The Hartree–Fock weight in OF, from energy moments

OF has a bond of 1.35 Å, with z pointing from O to F. Ĥ is the Coulomb Hamiltonian of 9 electrons (8 more are frozen) in 8 orbitals: 1π⁴ 5σ² 2π³ of Hartree–Fock (ROHF) in cc-pVTZ, and the 3 virtual combinations with the largest summed exchange integrals with them. Its rounded integrals define a finite-basis problem, not the continuum one. Energies are in mEh, with totals counted from E(ROHF) = −174.186 Eh. The spin-averaged Fock levels are 1π −773/−735, 5σ −728 (53% on F), 2π −560/−284, 6σ 936 (58% on O) and 1δ 5849. Percentages are uncertified weights of orbitals on atoms and, below, of vectors in excitations i → a of the ROHF determinant (only the largest are listed).

ψ is the lowest of 588 ²B₂ states (in C₂v), with energy E₀. Bound w = |⟨Φ|ψ⟩|², for the ROHF determinant Φ, from its Lanczos coefficients a_k (diagonal) and b_k, which encode its energy moments, and a sharp floor under the second level. Bounds are rounded outwards. Widths are taken from the printed bounds; other table entries, intermediate steps and diagnostics use unrounded values.

As exceptions, (V/D)², the share of the variance and the share of the slack come from the printed numbers.

The second ²B₂ level (90% 1π → 2π), rounded down, is β = 300. A verified Cholesky factorization of Ĥ − β plus a rank-one term proves that only ψ lies below it (this step needs the whole matrix, and is not timed below). So w is Φ's whole weight below 300. These are the heaviest excitations in ψ, each with the norm V and mean energy D of its part of ĤΦ, and the first-order weight (V/D)² (all uncertified):
excitation | coupling V | energy D | (V/D)² | weight in ψ
5σ² → 6σ² | 230 | 2457 | 0.0088 | 0.0077
1π 5σ → 2π 6σ | 118 | 1885 | 0.0039 | 0.0054
1π → 2π | 0 | – | 0 | 0.0041
1π² → 1δ² | 349 | 12279 | 0.00081 | 0.00079
1π 2π → 1δ² | 229 | 12450 | 0.00034 | 0.00035

Their V² make up 92% of the variance, b₁² = 510.65². With a₁ = 0, Cantelli's inequality gives w ≥ 300²/(300² + 510.65²) ≈ 0.256. Next, a₂ = 9308.85, so the Ritz values are 4654.425 ∓ √(4654.425² + 510.65²) = −27.93 and 9336.78. As E₀ is below the first, averaging (Ĥ − 9336.78)² in Φ gives w ≤ (510.65² + 9336.78²)/9364.71² ≈ 0.998 (Gauss). For the other side, the pivots of the Lanczos matrix minus β start from d₁ = −300, with d₂ = 9308.85 − 300 + 510.65²/300 = 9878.1. Closing the chain with a* = β + b₂²/d₂ = 300 + 4324.40²/9878.1 = 2193.1 makes β an eigenvalue, with the levels −167.7, 300 and 11369.6 (Gauss–Radau) and the lowest eigenvector (1, −0.3283, 0.6014). No spectrum with these moments has less weight below β (Chebyshev–Markov–Stieltjes), so w ≥ 1/(1 + 0.3283² + 0.6014²) ≈ 0.680.

Repeating this for 10 steps (3 ms to find a_k and b_k), the lowest levels also enclose E₀ (Lehmann, Ritz). The last column uses the uncertified w = 0.98071:
k | a_k | b_k | d_k | a* | E₀ ≥ | E₀ ≤ | w ≥ | w ≤ | width/(1 − w)
1 | 0 | 511 | −300 | −569 | −869.3 | 0 | 0.256 | 1 | 39
2 | 9309 | 4324 | 9878 | 2193 | −167.7 | −27.9 | 0.680 | 0.998 | 16
3 | 5572 | 2214 | 3378 | 1751 | −83.6 | −43.3 | 0.858 | 0.989 | 6.8
4 | 17419 | 7724 | 15667 | 4108 | −54.8 | −44.5 | 0.949 | 0.988 | 2.0
5 | 11945 | 4836 | 7836 | 3285 | −48.4 | −45.1 | 0.973 | 0.987 | 0.73
6 | 9639 | 6605 | 6354 | 7166 | −47.2 | −45.3 | 0.9786 | 0.9864 | 0.40
7 | 11457 | 7950 | 4291 | 15031 | −47.0 | −45.6 | 0.9794 | 0.9858 | 0.33
8 | 19603 | 3888 | 4572 | 3606 | −46.79 | −46.16 | 0.9802 | 0.9841 | 0.20
9 | 8374 | 6849 | 4768 | 10137 | −46.73 | −46.32 | 0.9805 | 0.9833 | 0.15
10 | 14187 | 7585 | 4050 | 14505 | −46.72 | −46.49 | 0.9806 | 0.9823 | 0.088

At k = 3, 94% of the slack is in the lower bound, whose spectrum puts 0.14 at 300. The true second level has 0.0064, and the heaviest excited levels have 0.0064 at 301 (90% 1π → 2π), 0.0045 at 2467 (51% 5σ² → 6σ²) and 0.0048 at 2534 (35% 5σ² → 6σ²), uncertified. Lowering β to 127 or 23 would leave w ≥ 0.623 or 0.194. Knowing E₀ = −46.70 would give Eckart's w ≥ 300/346.70 ≈ 0.865, and Gordon's w ≤ 1/(1 + (46.70/510.65)²) ≈ 0.992, and then [0.939, 0.986] at k = 2, [0.9761, 0.9850] at k = 3 and [0.9792, 0.9841] at k = 4.

Varying O–F, with new orbitals each time:
O–F | b₁ | a₂ | b₂ | β | w ≥ (Cantelli) | w at k = 2 | w later | heaviest excitation
1.20 Å | 505 | 9666 | 3971 | 387 | 0.369 | [0.808, 0.998] | [0.9870, 0.9911] at k = 6 | 0.43% 1π 5σ → 2π 6σ
1.35 Å | 511 | 9309 | 4324 | 300 | 0.256 | [0.680, 0.998] | [0.9802, 0.9841] at k = 8 | 0.77% 5σ² → 6σ²
1.60 Å | 513 | 8962 | 4703 | 198 | 0.129 | [0.453, 0.997] | [0.9669, 0.9710] at k = 10 | 1.9% 5σ² → 6σ²
1.80 Å | 514 | 8801 | 4883 | 143 | 0.071 | [0.301, 0.997] | [0.9576, 0.9614] at k = 11 | 2.9% 5σ² → 6σ²
2.20 Å | 518 | 8553 | 5102 | 72 | 0.018 | [0.113, 0.997] | [0.9377, 0.9420] at k = 12 | 4.9% 5σ² → 6σ²

So w falls at each step from 1.20 Å to 2.20 Å.